Extended Bose–Hubbard model on the kagome lattice at filling 1/2

Each site of the infinite kagome lattice (corner-sharing triangles) holds any number of bosons, n = b†b. A site has 4 neighbours.
H = −Σ_⟨ij⟩ K_ij + 6 Σ_⟨ij⟩ n_i n_j + Σ u_i, with K_ij = b_i†b_j + h.c. and u = 15n(n − 1).
Bound e, the lowest energy per site at mean density ⟨n⟩ = 1/2.

Bounds and percentage ranges are rounded outwards (lower ends down, upper ends up). Gaps and other percentages come from the printed numbers.

Anderson's bound writes H as a sum of overlapping cluster Hamiltonians h, each at least its lowest level. Single bonds need no chemical potential here. Each h conserves N = Σ n, so small N can be diagonalized (levels at or near the minimum are rounded down, to certified floors). For the tail of large N, h is bounded by a sum of one-site floors, since ±K_ij ≤ n_i + n_j, and n_i n_j ≥ 0.
A bond has h = −K₁₂ + 6n₁n₂ + ¼(u₁ + u₂). On |1, 1⟩, |2, 0⟩ (symmetrized) it is [6, −2; −2, 15/2]. For N = 0…2 the lowest levels are 0, −1.0001, 4.614. For whole n the floor is 3.75n² − 4.75n ≥ 5n − 6 on each end, so h ≥ 5N − 12, which is at least 3 from N = 3 on. So e ≥ 2 × (−1.0001) ≥ −2.001.

For the star of bonds around a site, let h be 0.35u − 5.6n at the centre, plus the mean of 0.65u − 5.61n − 2K + 12n n_centre over its 4 neighbours. For N = 0…8 the lowest levels are 0, −5.826, −5.158, −4.954, −5.8323, −2.823, 0.786, 4.443, 8.105. For whole n the floor is 5.25n² − 12.85n ≥ 3n − 10.7 on the centre and 2.4375n² − 4.34n ≥ 3n − 4.93 on each of 4 tips, so h ≥ 3N − 30.42, which is at least −3.42 from N = 9 on. The stars add up to H with u replaced by u − 11.21n, so e ≥ 5.605 − 5.8323 ≥ −0.228.

Trial states bound e from above. The best Gutzwiller product of one-site states that was found has probabilities P(0), P(1), … ≈ 0.578, 0.420, 0.002, <0.001, … with |⟨b⟩| = 0.53 on 1 of 3 sites, and 0.860, 0.139, 0.001, <0.001, … with |⟨b⟩| = 0.36 on 1 of 3 sites, and 0.074, 0.917, 0.009, <0.001, … with |⟨b⟩| = 0.39 on 1 of 3 sites. From its unrounded amplitudes, on-site energy 0.1171, neighbours' interaction 2.3512 and hopping −0.7198 give e ≤ 1.749. Products of clusters of 2 sites, holding 1/4 of the bonds, give 1.552. Those of 3 sites, holding 1/2 of the bonds, give 1.427.

In the table, a cluster's bonds first have equal weights within a class, each with its share of its ends. Then each u, n, K_ij and n_i n_j gets its own weight. The chemical potential is optimized for every entry. Sectors up to the listed N are certified one by one, on symmetric states, which hold the lowest level by Perron–Frobenius. A double star is a bond and every bond that touches it. A star's rim is the bonds among its tips. 'With all neighbours' adds every adjacent site, and all bonds among them. An asterisk means that the tail's floor is reached, so a higher N could do better. Gaps from the reweighted bounds to 1.427 are relative to T = 1.25, the size of the hopping energy in the cluster product.
clusters | sites | N ≤ | states in the largest sector | e ≥ (equal) | e ≥ (reweighted) | gap | seconds
bonds | 2 | 24 | 13 | −2.001 | −2.001 | 274% | 0.04
triangles | 3 | 5 | 5 | 0.438 | 0.438 | 79% | 0.02
stars | 5 | 9 | 71 | −0.226 | −0.225 | 132% | 0.1
stars with their rims | 5 | 9 | 127 | 0.605 | 0.756 | 54% | 0.2
double stars | 7 | 15 | 9176 | 0.391 | 0.808 | 50% | 3
bonds with all neighbours | 7 | 21 | 46627 | 0.672 | 0.834 | 47% | 42
triangles with all neighbours | 9 | 19 | 74856 | 0.703 | 0.876* | 44% | 44

For the triangles with all neighbours, leaving the weights of n, of u or of the bonds unoptimized gives 0.876, 0.832 or 0.704. With all weights free, also making equivalent sites agree on every P(n) up to n = 4 gives 0.879. Thus 0.879 ≤ e ≤ 1.427, and the Gutzwiller bound is too high by 25% to 70% of T.

With the hopping scaled by s, using reweighted stars with their rims:
s | e ≥ | Gutzwiller e ≤ | its largest |⟨b⟩|
1/4 | 1.741 | 1.991 | 0.50
1/2 | 1.443 | 1.956 | 0.51
3/4 | 1.112 | 1.884 | 0.52
5/4 | 0.379 | 1.519 | 0.54
3/2 | −0.015 | 1.188 | 0.59
2 | −0.841 | 0.455 | 0.62
As e is concave in s, the true hopping energy at s = 1 is at least (−0.841 − 1.427)/1 = −2.268 and at most (1.427 − 1.741)/0.75 < −0.418.